Temple and Schur bounds for V₄ as a square

All 4 sites are V⁴⁺ (s = 1/2). H = Σ J Sᵢ·Sⱼ over 4 bonds (model values, cm⁻¹):
J = 150 on 2–3
J = 140 on 1–4
J = 120 on 3–4
J = 90 on 1–2
Bound E(S), the lowest energy of total spin S, and find the ground state's spin.

Bounds are rounded outwards (lower ones down, upper ones up), and the terms of Schur's sum are rounded up. Errors and differences come from the printed numbers.

With S(…) summing spins, H is H₀ = 120 S(1,3)·S(2,4) plus V = −30 S₁·S₂ + 20 S₁·S₄ + 30 S₂·S₃. If S(1,3) and S(2,4) have spins a and b, H₀ has Kambe's levels ε = −60 a(a+1) − 60 b(b+1) + 60 S(S+1). Piece by piece,
  −30 S₁·S₂ ≥ −30×(1/2)×(1/2) = −7.5
  20 S₁·S₄ ≥ −20×(1/2)×(1/2 + 1) = −15
  30 S₂·S₃ ≥ −30×(1/2)×(1/2 + 1) = −22.5
So V ≥ −7.5 − 15 − 22.5 = −45.

By Weyl, a sector's nth level is at least its nth ε − 45; ρ is this bound for n = 2. Its first Kambe state has ⟨H⟩ = η ≥ E, where each bond of V adds J × projection factors × the dot product of the groups it joins. V's squared elements w to other states follow from 6j symbols, and only nonzero ones are listed. Temple gives E ≥ η − Σw/(ρ − η) if η < ρ. The Schur complement gives E ≥ L if L < ρ and Σ w/(ε − 45 − L) ≤ η − L.

S = 1, 3 multiplets: (a, b) = (1, 1) at ε = −120, (0, 1) at 0, (1, 0) at 0.
  η = −120 − 30×(1/2)×(1/2)×(−1) + 20×(1/2)×(1/2)×(−1) + 30×(1/2)×(1/2)×(−1) = −125, and ρ = −45.
  To (0, 1) at 0: w = (−30 + 20 − 30)²×1/8 = 200
  To (1, 0) at 0: w = (−30 − 20 + 30)²×1/8 = 50
  Temple: E ≥ −125 − 250/80 ≥ −128.13.
  Schur: L = −128.02 works, as 200/83.02 + 50/83.02 ≤ 2.41 + 0.603 = 3.013 ≤ 3.02.

S = 0, 2 multiplets: (a, b) = (1, 1) at ε = −240, (0, 0) at 0.
  η = −240 − 30×(1/2)×(1/2)×(−2) + 20×(1/2)×(1/2)×(−2) + 30×(1/2)×(1/2)×(−2) = −250, and ρ = −45.
  To (0, 0) at 0: w = (−30 − 20 − 30)²×3/16 = 1200
  Temple: E ≥ −250 − 1200/205 ≥ −255.86.
  Schur: L = −255.7 works, as 1200/210.7 ≤ 5.696 ≤ 5.7.

Diagonalization certifies −126.768 ≤ E(1) ≤ −126.767. Errors from that upper end, relative to η − E ≈ −125 + 126.767 = 1.767, with Schur and Ritz keeping the lowest Kambe states exactly:
  Weyl: ≥ −165 (2164%)
  Temple: ≥ −128.13 (77%)
  1 state: ≥ −128.02 (71%), ≤ −125 (100%)
Second-order perturbation theory, −125 − 200/120 − 50/120 ≈ −127.08, is too low by 18% of η − E.

For other spins Weyl gives E(2) ≥ 75 from (1, 1). So S = 0 is lowest, by between −126.768 + 250 = 123.232 and −126.767 + 255.7 = 128.933 cm⁻¹.